The mean repulsion in the lowest ³P° level of Ar¹⁴⁺, from bounds on energies

Ar¹⁴⁺ has four electrons around a clamped point nucleus of charge Z = 18. In the continuum, H = Σᵢ(pᵢ²/2 − 18/rᵢ) + Σᵢ<ⱼ 1/rᵢⱼ hartree. The sector ³P° has spin 1, L = 1 and odd parity, with multiplets at E₁ ≤ E₂ ≤ …. Enclose the mean of A = Σᵢ<ⱼ 1/rᵢⱼ in the exact state at E₁.

Bounds are rounded outwards (lower ones down, upper ones up), with the last percentage rounded down. Widths and that percentage come from the printed numbers.

Let E(s) be the lowest ³P° level of H + sA. Using the exact state as a trial function for it gives E(s) ≤ E₁ + s⟨A⟩. So an upper bound on E₁ and a lower bound on E(s) confine ⟨A⟩, from below if s > 0 and from above if s < 0. With 320 Gaussians exp(−Σ aᵢⱼ rᵢ·rⱼ) times one component of a vector u, with u linear in the rᵢ, projected on ³P°, E₁ ≤ −376.78499. That state has ⟨A⟩ = 27.186, which isn't a bound. A separate calculation gives E₁ ≥ −376.787 and E₂ ≥ −359.698.

The free step is s = −1, where the sector begins with 1s²2s2p at −405. It gives ⟨A⟩ ≤ 28.216. For comparison, unscreened orbitals (1s²2s2p) have, in Slater integrals, F⁰(1s,1s) + 2F⁰(1s,2s) − G⁰(1s,2s) + 2F⁰(1s,2p) − G¹(1s,2p)/3 + F⁰(2s,2p) − G¹(2s,2p)/3 = (5/8 + 34/81 − 16/729 + 118/243 − 112/6561 + 83/512 − 15/512)Z ≈ 1.6241Z = 29.234.

Smaller steps need Temple's inequality, and so a lower bound ρ on the second level of H + sA. For s > 0, A ≥ 0 lets ρ stay at −359.698. For s < 0, H + sA = (1 − |s|)H + |s|(H − A), so ρ = −359.698(1 − |s|) − 405|s| will do. We reoptimize the Gaussians for each s, and use the form of the inequality that weights the residual by inverse kinetic energy, in ball arithmetic. The sixth column is the width of E(s)'s enclosure divided by the size of s.
s | ρ | E(s) ≤ | E(s) ≥ | ⟨A⟩ | width per step | seconds
−0.3 | −373.289 | −385.03405 | −385.03734 | ≤ 27.508 | 0.011 | 160
−0.1 | −364.229 | −379.51399 | −379.51685 | ≤ 27.319 | 0.029 | 170
−0.03 | −361.058 | −377.60151 | −377.60433 | ≤ 27.312 | 0.094 | 170
0.03 | −359.698 | −375.97034 | −375.97335 | ≥ 27.054 | 0.10 | 170
0.1 | −359.698 | −374.07676 | −374.08041 | ≥ 27.045 | 0.037 | 170
0.3 | −359.698 | −368.72289 | −368.73003 | ≥ 26.849 | 0.024 | 160

The best steps are 0.03 and −0.03, so 27.054 ≤ ⟨A⟩ ≤ 27.312, a width of 0.95% of 27.186. At s = 0 the same inequality gives E₁ ≥ −376.78787, a width of only 0.0029. The upper bounds at s = 0 and ±0.3 bend as −1.0s², so a step costs about 1.0|s| + 0.0029/|s|. That is least at |s| = 0.054, where the two sides add up to 0.22, against the actual 0.26.

With −376.787 ≤ E₁ ≤ −376.78499, the virial theorem 2E₁ = ⟨A⟩ − 18⟨Σ1/rᵢ⟩ puts ⟨Σ1/rᵢ⟩ in [43.367, 43.383], against 45.00 without repulsion. By Jensen's inequality the mean distance between two electrons is at least 6/27.312 ≥ 0.219, and the trial state's is 0.349. The unscreened 29.234 is at least 7.0% too high.